Ground state of 5 particles with the Coulomb repulsion 1/r on an open cylinder

5 identical classical particles lie on the cylinder ρ = 1, 0 ≤ z ≤ 8 (ρ is the distance from the z axis). Each of the 10 pairs adds v = 1/r, with r the straight-line distance. Enclose the lowest energy E₀ over all configurations.

Bounds, including the cost of any other n, are rounded outwards (lower ones down, upper ones up). Gaps come from the printed bounds.

The tangent in r² at r = 6.52 gives v ≥ 0.23006 − 0.001804r² (rounded outwards). All points lie in a ball of squared radius 17, so Σ_pairs r² ≤ 425, and E₀ ≥ 1.533. A regular 5-gon at ρ = 1 has the distances 1.176, 1.902. Unrounded, they give v = 0.851, 0.526, so E₀ ≤ 6.89.

The best of 600 numerical descents (point group C2v), with its particles grouped by place on the meridian, and with distances and energies from the unrounded positions:
particles | ρ | z | azimuths φ (°) | nearest r | Σv within
2 | 1 | 0 | 0 186 | 1.997 | 0.500652
1 | 1 | 4 | 93 | 4.255 | 0
2 | 1 | 8 | 0 186 | 1.997 | 0.500652
Pairs between rows add 0.470074 (1 with 2), 0.492554 (1 with 3), 0.470074 (2 with 3). The total, verified and rounded up, gives E₀ ≤ 2.4341.

Let K(x, x′) = Σ_m K_m(s, s′) cos m(φ − φ′), s being the place on the meridian. If each K_m is a positive semidefinite form in a few functions of s, then Σ_ij K, with i = j included, is a sum of squares. Subtracting it and sharing the one-body terms among the pairs gives E₀ ≥ 10 min [v − 2K(x, x′) + W(x) + W(x′)] with W = −K(x, x)/4. With functions adapted to the trial configuration above, a semidefinite program picks K at sampled positions, and the minimum is then bounded rigorously on small cells that cover all positions. Its dual, the relaxed optimum, is a pair distribution that no configuration need have. The table gives its (uncertified) particle count and mean z in zones cut midway between the rows above. Gaps are relative to 5a|v′(a)| = 2.50, with a = 2.00 the median nearest distance.
functions for m = 0, 1, … | relaxed optimum | lower bound | gap | seconds
4 | 1.79 at ≈0, 1.41 at 4, 1.8 at 8 | 2.154 | 11% | 6.7
5 2 | 1.92 at 0.27, 1.15 at 4, 1.93 at 7.73 | 2.3969 | 1.5% | 6.5
7 4 1 | 1.84 at ≈0, 1.32 at 3.99, 1.84 at 7.99 | 2.4215 | 0.50% | 7.6
9 7 5 | 1.91 at ≈0, 1.18 at 4, 1.91 at 8 | 2.4235 | 0.42% | 6.4
12 10 8 6 3 | 1.91 at ≈0, 1.18 at 4, 1.91 at 8 | 2.4237 | 0.42% | 8.0

Of the best kernel's gap of 0.0104 (with shares from unrounded values), 90% is the trial's Σ_ij K, led by m = 0 (60%) and m = 1 (30%). Passing from sampled positions to whole cells loses under 1%, and the rest is pairs above the minimum.

The number n of particles with 2 < z < 6 is 1 in the trial and 1.18 in the best kernel's relaxed optimum. Once n is fixed, pairs with two, one or no particles there can have separate minima. For n = 1 a new kernel gives 4 × 0.2422813 + 6 × 0.2433726 ≥ 2.4293. One more kernel is made for n = 0 and one for n = 2 to 5 together (24 s in all), and each n takes the best bound from any kernel, the earlier ones included:
n | E, at least
0 | 2.4857
1 | 2.4293
2 | 2.4410
3 | 2.5130
4 to 5 | 2.5825
Every ground state thus has n = 1, and any other n costs at least 0.0069 more. In all, 2.4293 ≤ E₀ ≤ 2.4341, a gap of 0.19% against the tangent's 36%.